First stop band for sound in a laminate of four layers

Longitudinal waves cross an infinite laminate of period 1, obeying −(p u′)′ = λ w u with λ = (2πν)². Its layers have thicknesses d = 0.2, 0.2, 0.1 and 0.5, moduli p = 2, 20, 50 and 20, and densities w = 12, 2, 2 and 8. Bound the frequencies ν₁ and ν₂ at the edges of the first gap.

Bounds are rounded outwards (lower ones down, upper ones up). Percentages come from the printed numbers, and those after “at least” are rounded down.

The edges are the two lowest antiperiodic eigenvalues λⱼ = 1/xⱼ, and by Hadamard's theorem the period's transfer matrix has (2 + tr T)/4 = Π(1 − λxⱼ). A layer with r = d/p, m = wd and φ² = λrm multiplies (u, pu′) by [[cos φ, r sin φ/φ], [−λm sin φ/φ, cos φ]]. The running product T is a power series with exact rational coefficients, shown here cut short and rounded:

through layer | r | m | T₁₁ | T₁₂ | T₂₁ | T₂₂
1 | 0.1 | 2.4 | 1 − 0.12λ + 0.0024λ² | 0.1 − 0.004λ | −2.4λ + 0.096λ² | 1 − 0.12λ + 0.0024λ²
2 | 0.01 | 0.4 | 1 − 0.146λ + 0.0036167λ² | 0.11 − 0.0054067λ | −2.8λ + 0.14907λ² | 1 − 0.162λ + 0.0042673λ²
3 | 0.002 | 0.2 | 1 − 0.1518λ + 0.0039444λ² | 0.112 − 0.0057528λ | −3λ + 0.17884λ² | 1 − 0.1842λ + 0.0053825λ²
4 | 0.025 | 4 | 1 − 0.2768λ + 0.017672λ² | 0.137 − 0.016374λ | −7λ + 1.0027λ² | 1 − 0.6822λ + 0.045487λ²

The full, unrounded product has
(2 + tr T)/4 ≈ 1 − 0.23975 λ + 0.0157898 λ² − 0.000413301 λ³ + 5.80294×10⁻⁶ λ⁴ − 5.07637×10⁻⁸ λ⁵ + …

The xⱼ are the Green's operator's eigenvalues, all positive, and Newton's identities give its traces sₙ = Σ xⱼⁿ:
s₁ = Σr Σm/4 = 0.137×7/4 = 0.23975
s₂ ≈ 0.23975 s₁ − 0.0157898 × 2 ≈ 0.0259005
s₃ ≈ 0.23975 s₂ − 0.0157898 s₁ + 0.000413301 × 3 ≈ 0.00366394
s₄ ≈ 0.23975 s₃ − 0.0157898 s₂ + 0.000413301 s₁ − 5.80294×10⁻⁶ × 4 ≈ 0.000545343
s₅ ≈ 0.23975 s₄ − 0.0157898 s₃ + 0.000413301 s₂ − 5.80294×10⁻⁶ s₁ + 5.07637×10⁻⁸ × 5 ≈ 8.24604×10⁻⁵

Since x₁ ≤ s₁, ν₁ ≥ 0.325 (Lyapunov, Krein). The ratio sₙ/sₙ₋₁ bounds x₁ from below, being a weighted mean of the xⱼ. Likewise the roots of (s₃ − xs₂)(s₅ − xs₄) = (s₄ − xs₃)² are Ritz values, and bound x₁ and x₂ from below. From these s₂ to s₅, x² − 0.19660x + 0.0067566 ≈ 0, so x₁ ≥ 0.15221 and x₂ ≥ 0.0443. Each leaves less of s₅ for the other: x₁⁵ + x₂⁵ ≤ s₅, with x₂ ≤ x₁, gives x₁ ≤ 0.15243 and x₂ ≤ 0.0598. The exact traces confirm all four. Without rounding, in terms of ν = 1/(2π√x), and ending at other traces, against a true gap of about 0.30468 (uncertified, from the roots of 2 + tr T):

last trace | ν₁ | ν₂ | share of the gap proved
1 | ≥ 0.325 | ≥ 0.459 | none
2 | [0.396, 0.485] | ≥ 0.471 | none
3 | [0.405, 0.424] | ≥ 0.518 | 30.9%
4 | [0.4071, 0.4107] | [0.571, 1.063] | 52.6%
5 | [0.40764, 0.40794] | [0.652, 0.756] | 80.1%
6 | [0.407712, 0.407730] | [0.696, 0.720] | 94.6%
7 | [0.4077167, 0.4077178] | [0.7092, 0.7137] | 99.0%
8 | [0.4077169, 0.4077171] | [0.71180, 0.71262] | 99.8%
9 | [0.4077169, 0.4077171] | [0.71228, 0.71244] | 99.96%

Nine traces take 37 ms and forbid 0.4077171 < ν < 0.71228, a band 54% as wide as its central frequency. By their upper bounds, the two edges supply at least 63% and 20% of s₁, and 96% and 3.3% of s₃. The travel time is Σ√(rm) ≈ 0.490 + 0.0632 + 0.0200 + 0.316, so Bragg's condition gives ν ≈ 0.562, inside the gap.